BH₃⁷⁺ as an irregular cluster: a lower bound from the local energy of a combination of Slater functions

An electron moves around these fixed nuclei, with positions (x, y, z) in bohr:
  1: charge 5 at (0, −0.01, 0)
  2: charge 1 at (0.24, 0.26, 0.21)
  3: charge 1 at (0.5, 0.33, −0.03)
  4: charge 1 at (−0.14, 0.49, 0.02)
E is the ground-state energy. In atomic units, without the constant repulsion between the nuclei, H = −∇²/2 + V, where V is the sum over the nuclei of −(charge)/(distance from the nucleus). Write Δ for ∇².
A variational calculation with many Gaussians gives E ≈ −18.550 (computed). The task is to prove a lower bound without a basis set.

Terms that are alike share a coefficient, and are written as sums:
  Σ is over all the nuclei
  Σ_B is over nucleus 2
  Σ_L is over the pair (1, 2), 0.42 apart
  Σ_M is over the pair (1, 4), 0.52 apart
  Σ_N is over the pair (2, 4), 0.48 apart
  Σ_O is over the pair (1, 3), 0.61 apart
  Σ_P is over the pair (3, 4), 0.66 apart
  Σ_T is over the triple (1, 2, 3)
  Σ_U is over the triple (1, 2, 4)
Inside a sum, a, b and d are the electron's distances from the first, second and third nucleus. So |∇a| = 1 and Δa = 2/a, and c = ∇a·∇b is the cosine of the angle between the directions to the two nuclei. Also r² = x² + y² + z².

For a positive function P, which may have cusps but no kink across a surface, the local energy of φ = P is
  W = Hφ/φ = V − ΔP/(2P).
For any state ψ, integration by parts gives ⟨ψ|H − W|ψ⟩ = ∫|∇ψ − ψ∇φ/φ|²/2 ≥ 0, so E ≥ inf W (Barta's inequality). If P is a linear combination of fixed functions, W ≥ a given bound is one linear constraint on the coefficients for each point, so the best bound comes from linear programs, and needs no integrals. Only a few constraints are active. Adding a multiple of f to P changes W at the rate ((V − W)f − Δf/2)/P. The sum of these rates, weighted by the active constraints' Lagrange multipliers, is the rate at which the best bound starts to change, so it gives the coefficient's sign. The exception is an f that outgrows P far away, as a negative coefficient would then make P negative. Limits are for ε → 0⁺. Where W diverges, the constraint is that its leading coefficient is not negative, and the rates are those of that coefficient. The rates use the printed coefficients. Multipliers and optimized values are only computed. The multipliers add up to 1, apart from those where W diverges, and negligible ones are left out. “Proved” means that P > 0 and W ≥ the bound were verified for all configurations by interval arithmetic on boxes, with 1/r as a coordinate far away, and with each pole bounded through its coefficient. Proved bounds are rounded down, and the gaps and their percentages come from the bounds and E as printed.

Far away, W tends to −k²/2 if P falls off as exp(−kr), so the bound can only approach E if k ≤ √(−2E) ≈ 6.09. Start with equal orbitals on all the nuclei, P = Σ(exp(−5.4a)). At a nucleus, W has a pole with coefficient 5.4/P minus the charge. For one nucleus of each kind:
  nucleus 1: P ≈ 1.203, coefficient −0.511
  nucleus 2: P ≈ 1.321, coefficient 3.088
  nucleus 3: P ≈ 1.209, coefficient 3.467
  nucleus 4: P ≈ 1.162, coefficient 3.647
A negative pole leaves W unbounded below, so this gives no bound.

Each new term comes from a scan of simple ones, with exponents and constants sized from the variational calculation. Every candidate in turn is added, with all the coefficients roughly optimized, and is set aside if that fails or makes them very large. One of the rest is picked by how close its bound comes to the computed E, with a penalty for a long formula. The other candidates shown are sampled afterwards, favouring those that gain, but leaving out any that beat it or nearly tie. Pairs of the candidates shown are tried too, though some may be skipped. A pair is kept only if it looks clearly better than those tried that include the term picked and have no tiny coefficient. The search also tries dropping a term that it added earlier. These tries are reported only when they are adopted.

Round 1. About 220 candidates are tried for a term βf, including these:
  f = Σ_M(ab exp(−5a − 5b)), Δf = Σ_M((2a/b + 2b/a − 10a(2 + c) − 10b(2 + c) + 2c + 50ab(1 + c)) exp(−5a − 5b)).
  f = Σ_T(exp(−1.8a − 1.8b − 1.8d)).
  f = Σ_P((a + b) exp(−2.7a − 2.7b)), Δf = Σ_P((2/a − 5.4(a + b)/a + 2/b − 5.4(a + b)/b − 10.8(1 + c) + 14.58(1 + c)(a + b)) exp(−2.7a − 2.7b)). It outgrows P far away, so β ≥ 0.
  f = Σ_O(exp(−2.7a − 5.4b)), Δf = Σ_O((−5.4/a − 10.8/b + 7.29(5 + 4c)) exp(−2.7a − 5.4b)).
  f = Σ_L(exp(−5.4a)/(1 + b)), Δf = Σ_L((−10.8/(a(1 + b)) + 29.16/(1 + b) − 2/(b(1 + b)²) + 10.8c/(1 + b)² + 2/(1 + b)³) exp(−5.4a)).
With all the coefficients optimized again:
  f | best β | bound
  Σ_M(ab exp(−5a − 5b)) | −23 | −29.4
  Σ_T(exp(−1.8a − 1.8b − 1.8d)) | −1.2 | −32.8
  Σ_P((a + b) exp(−2.7a − 2.7b)) | no bound
  Σ_O(exp(−2.7a − 5.4b)) | no bound
  Σ_L(exp(−5.4a)/(1 + b)) | 11 | −21.6
Keep Σ_L(exp(−5.4a)/(1 + b)), so that P = Σ(exp(−5.4a)) + β Σ_L(exp(−5.4a)/(1 + b)).
With β = 10, E ≥ −21.6 is proved, which leaves a gap of 3.1 to the computed E.
At the optimum, the active constraint is:
  (1) (0.08, 0.32, −0.13), 0.32 from nucleus 4: multiplier 1

Round 2. About 220 candidates are tried for a term γf, including these:
  f = y exp(−5.4√(0.2 + r²))/(0.2 + r²), Δf = (−27y/((0.2 + r²)√(0.2 + r²)) − 10y/(0.2 + r²)² + 29.16r²y/(0.2 + r²)² + 27r²y/((0.2 + r²)²√(0.2 + r²)) + 8r²y/(0.2 + r²)³) exp(−5.4√(0.2 + r²)).
  f = Σ_B(exp(−5.4a)/(1 + a)), Δf = Σ_B((−10.8/(a(1 + a)) + 29.16/(1 + a) − 2/(a(1 + a)²) + 10.8/(1 + a)² + 2/(1 + a)³) exp(−5.4a)).
  f = Σ_P(exp(−2.7a − 5.4b)), Δf = Σ_P((−5.4/a − 10.8/b + 7.29(5 + 4c)) exp(−2.7a − 5.4b)).
  f = Σ_N(exp(−5.4a − 2.7b)), Δf = Σ_N((−10.8/a − 5.4/b + 7.29(5 + 4c)) exp(−5.4a − 2.7b)).
  f = Σ_U(exp(−1.8a − 1.8b − 1.8d)).
With all the coefficients optimized again:
  f | rate at (1) | best γ | bound
  y exp(−5.4√(0.2 + r²))/(0.2 + r²) | 0.55 | 1.3 | −20.9
  Σ_B(exp(−5.4a)/(1 + a)) | −0.19 | −0.76 | −21.4
  Σ_P(exp(−2.7a − 5.4b)) | 0.47 | 2.4 | −21.4
  Σ_N(exp(−5.4a − 2.7b)) | 0.12 | 0.98 | −21.5
  Σ_U(exp(−1.8a − 1.8b − 1.8d)) | 0.89 | 4.2 | −20.6
Keep Σ_U(exp(−1.8a − 1.8b − 1.8d)), so that P = Σ(exp(−5.4a)) + β Σ_L(exp(−5.4a)/(1 + b)) + γ Σ_U(exp(−1.8a − 1.8b − 1.8d)).
With γ = 4 and β = 16, E ≥ −20.7 is proved, which leaves a gap of 2.2.
At the optimum, the active constraints are:
  (1) (0.31, 0.13, −0.17), 0.31 from nucleus 3: multiplier 0.71
  (2) (−0.1, −0.04, −0.1), 0.14 from nucleus 1: multiplier 0.29

Round 3. About 220 candidates are tried for a term δf, including these:
  f = Σ_O(exp(−4.32a − 1.08b)), Δf = Σ_O((−8.64/a − 2.16/b + 1.1664(17 + 8c)) exp(−4.32a − 1.08b)).
  f = Σ_O(exp(−1.08a − 4.32b)), Δf = Σ_O((−2.16/a − 8.64/b + 1.1664(17 + 8c)) exp(−1.08a − 4.32b)).
  f = Σ_L(exp(−5.4a)/(0.3 + b)), Δf = Σ_L((−10.8/(a(0.3 + b)) + 29.16/(0.3 + b) − 2/(b(0.3 + b)²) + 10.8c/(0.3 + b)² + 2/(0.3 + b)³) exp(−5.4a)).
  f = Σ_P(exp(−5.4a)/(0.3 + b)), Δf = Σ_P((−10.8/(a(0.3 + b)) + 29.16/(0.3 + b) − 2/(b(0.3 + b)²) + 10.8c/(0.3 + b)² + 2/(0.3 + b)³) exp(−5.4a)).
With all the coefficients optimized again:
  f | rates at (1), (2) | weighted sum | best δ | bound
  Σ_O(exp(−4.32a − 1.08b)) | 0.47, −0.047 | 0.32 | 6.1 | −20.32
  Σ_O(exp(−1.08a − 4.32b)) | 0.74, −0.13 | 0.49 | 4.6 | −20.36
  Σ_L(exp(−5.4a)/(0.3 + b)) | −0.17, −0.13 | −0.16 | −5.6 | −20.02
  Σ_P(exp(−5.4a)/(0.3 + b)) | 0.30, −0.13 | 0.18 | 4.9 | −20.56
Keep Σ_L(exp(−5.4a)/(0.3 + b)), so that P = Σ(exp(−5.4a)) + β Σ_L(exp(−5.4a)/(1 + b)) + γ Σ_U(exp(−1.8a − 1.8b − 1.8d)) + δ Σ_L(exp(−5.4a)/(0.3 + b)).
With δ = −6, γ = 8.4 and β = 33, E ≥ −20.06 is proved, which leaves a gap of 1.5.
At the optimum, the active constraints are:
  (1) (0.33, 0.13, −0.09), 0.27 from nucleus 3: multiplier 0.77
  (2) (−0.05, −0.02, −0.05), 0.071 from nucleus 1: multiplier 0.16
  (3) (0.2, 0.15, 0.14), 0.14 from nucleus 2: multiplier 0.07

Round 4. So far k = 5.4. Try other values in P = Σ(exp(−ka)) + β Σ_L(exp(−ka)/(1 + b)) + γ Σ_U(exp(−ka/3 − kb/3 − kd/3)) + δ Σ_L(exp(−ka)/(0.3 + b)), with k/3 rounded up to two digits, optimizing the coefficients for each:
  k = 4.3: −48.98
  k = 4.8: −29.69
  k = 5.2: set aside (meaning that the optimization failed, or made a coefficient far larger)
  k = 5.4: −20.02
  k = 5.7: −20.33
  k = 6: −21.05
So k stays at 5.4.

Round 5. About 220 candidates are tried for a term ηf, including these:
  f = Σ_B(a² exp(−10a)), Δf = Σ_B((6 − 60a + 100a²) exp(−10a)).
  f = Σ_L(exp(−2.7a − 2.7b)), Δf = Σ_L((−5.4/a − 5.4/b + 14.58(1 + c)) exp(−2.7a − 2.7b)).
  f = x² exp(−10√(0.2 + r²)), Δf = (2 + 100r²x²/(0.2 + r²) + 10r²x²/((0.2 + r²)√(0.2 + r²)) − 70x²/√(0.2 + r²)) exp(−10√(0.2 + r²)).
  f = x² exp(−10√(0.05 + r²)), Δf = (2 + 100r²x²/(0.05 + r²) + 10r²x²/((0.05 + r²)√(0.05 + r²)) − 70x²/√(0.05 + r²)) exp(−10√(0.05 + r²)).
With all the coefficients optimized again:
  f | rates at (1), (2), (3) | weighted sum | best η | bound
  Σ_B(a² exp(−10a)) | 0.012, −0.0089, −0.00038 | 0.0078 | 9.0 | −19.98
  Σ_L(exp(−2.7a − 2.7b)) | 0.17, −0.49, 1.1 | 0.13 | 4.7 | −19.67
  x² exp(−10√(0.2 + r²)) | 0.0026, −0.00085, 0.00051 | 0.0019 | 120 | −19.88
  x² exp(−10√(0.05 + r²)) | 0.011, −0.0062, 0.0042 | 0.0078 | 20 | −19.91
Keep Σ_L(exp(−2.7a − 2.7b)), so that P = Σ(exp(−5.4a)) + β Σ_L(exp(−5.4a)/(1 + b)) + γ Σ_U(exp(−1.8a − 1.8b − 1.8d)) + δ Σ_L(exp(−5.4a)/(0.3 + b)) + η Σ_L(exp(−2.7a − 2.7b)).
With η = 5, δ = −9, γ = 4 and β = 42, E ≥ −19.7 is proved, which leaves a gap of 1.2.

In all, P = Σ(exp(−5.4a)) + 42 Σ_L(exp(−5.4a)/(1 + b)) + 4 Σ_U(exp(−1.8a − 1.8b − 1.8d)) − 9 Σ_L(exp(−5.4a)/(0.3 + b)) + 5 Σ_L(exp(−2.7a − 2.7b))
gives E ≥ −19.7. The gap is 6.2% of the binding energy, −E.